Zero-point isotope shift between ¹⁰B³⁵Cl⁺ and ¹¹B³⁵Cl⁺

The ²Σ⁺ state of ¹⁰B³⁵Cl⁺, not rotating and with electron spin ignored, is modelled in cm⁻¹ on the whole line by

H = −7.81803 d²/dx² + V, V = 44880y² + 2300y³ − 500y⁴ − 2900y⁵, y = 1 − e⁻ˣ < 1.

Here x = 1.9(r − 1.604) for a bond length r in Å, and the reduced mass 7.78406 u gives the kinetic coefficient K = 7.81803. V was fitted to CCSD(T)/def2-TZVPP energies from 1.39 to 1.94 Å (rms error 2 cm⁻¹ about its unrounded minimum) and made to keep a single well outside that range; the rounded numbers define H.

For ¹¹B³⁵Cl⁺ (reduced mass 8.37317 u) V is the same and K = 7.26798. With E(K) the lowest eigenvalue, bound Δ = E(7.81803) − E(7.26798), and the rms spread of r in ¹⁰B³⁵Cl⁺. All claims are about this model, not about experiment.

Bounds, including derived ones and any figure marked "at least", are rounded outwards (lower ones down, upper ones up). Percentages of Δ come from the printed bounds, and ⟨V⟩ is the printed upper bound less the kinetic energy.

Sturm's theorem gives V ≥ 43780y², a Morse curve, so at each K used below

E(K) ≥ √(43780K) − K/4.

This is 583.08 for ¹⁰B³⁵Cl⁺ and 562.26 for ¹¹B³⁵Cl⁺. The state exp(−px − be⁻ˣ) has kinetic energy Kp/2. For ¹⁰B³⁵Cl⁺, p = 75.24 and b = 75.7 give 294.11429 and ⟨V⟩ ≈ 296.30547, so E ≤ 590.41976, with energy variance 7.961. For ¹¹B³⁵Cl⁺, p = 78.14 and b = 78.6 give 283.95998 and ⟨V⟩ ≈ 285.37743, so E ≤ 569.33741, with energy variance 7.671. From V ≥ 43700y², the next levels are at least 1735 and 1674. Temple's inequality subtracts 7.961/1144.6 and 7.671/1104.7, leaving the lower bounds 590.41279 and 569.33046.

Subtracting gives 13 ≤ Δ ≤ 29 with the Morse bound. But H is linear in K, so E(K) is concave, and the slope Δ/0.55005 lies between those of chords reaching a distance h further out on either side, to fictitious masses. Errors in E are then multiplied by 0.55005/h, while curvature costs more as h grows. With h = 4, the Morse formula gives E(11.81803) ≥ 716.34 and E(3.26798) ≥ 377.43, so

(716.34 − 590.41976)/4 ≤ Δ/0.55005 ≤ (569.33741 − 377.43)/4, or 17.3 ≤ Δ ≤ 26.4.

The table repeats this with three grades of bound on E, each also calculated at the fictitious masses. The last multiplies the trial state by a sextic in y (6 ms per mass), which gives [590.417439, 590.417440] and [569.335187, 569.335188] for the two real ones.

Δ from | Morse | Temple | Temple, 7 functions
subtraction | [13, 29] | [21.075, 21.090] | [21.082251, 21.082253]
h = 4 | [17.3, 26.4] | [18.5, 25.8] | [18.5, 25.8]
h = 1 | [15, 26] | [20.0, 22.3] | [20.0, 22.3]
h = 0.3 | [6, 35] | [20.4, 21.8] | [20.5, 21.8]
h = 0.07 | [−38, 77] | [20.60, 21.59] | [20.65, 21.53]
h = 0.01 | [−384, 411] | [20.3, 21.9] | [20.69, 21.49]

With the Morse bound, chords at h = 4 narrow the width from 76% of Δ to 43%. With Temple's, subtraction (0.071% of Δ) beats the best chords (4.7%, at h = 0.07). With 7 functions, subtraction (9.5×10⁻⁶% of Δ) beats the best chords (3.8%, at h = 0.01). The table's best ends give 21.082251 ≤ Δ ≤ 21.082253 cm⁻¹. The harmonic rule √44880·(√7.81803 − √7.26798) = 21.21771 is too high by at least 0.13; less the Morse term 0.55005/4 it is 21.08020, too low by at least 0.0020.

The slope dE/dK is ⟨−d²/dx²⟩. Chords to K = 7.81803 ± 0.008, with 11 functions, put it between 37.6273 and 37.6468, so Heisenberg's inequality gives Var x ≥ 1/(4·37.6468). In the other direction, the sum rule Σₙ(Eₙ − E₀)|x₀ₙ|² = 7.81803 gives Var x ≤ 7.81803/(E₁ − E₀). From V ≥ 43700y², E₂ ≥ 2873, and Lehmann's method with 10 functions proves E₁ − E₀ ≥ 1169.88. Dividing by the scale 1.9 Å⁻¹, the rms spread of r in ¹⁰B³⁵Cl⁺ lies in [4.288, 4.303] pm. A grid solution has 4.296 pm, with 0.61% of the sum rule beyond n = 1 (both uncertified). The harmonic value 4.2756 pm is too low by at least 0.012 pm.

Gaps and ratios use the printed bounds unless stated. Intermediate decimals and uncertified values are each rounded from full precision.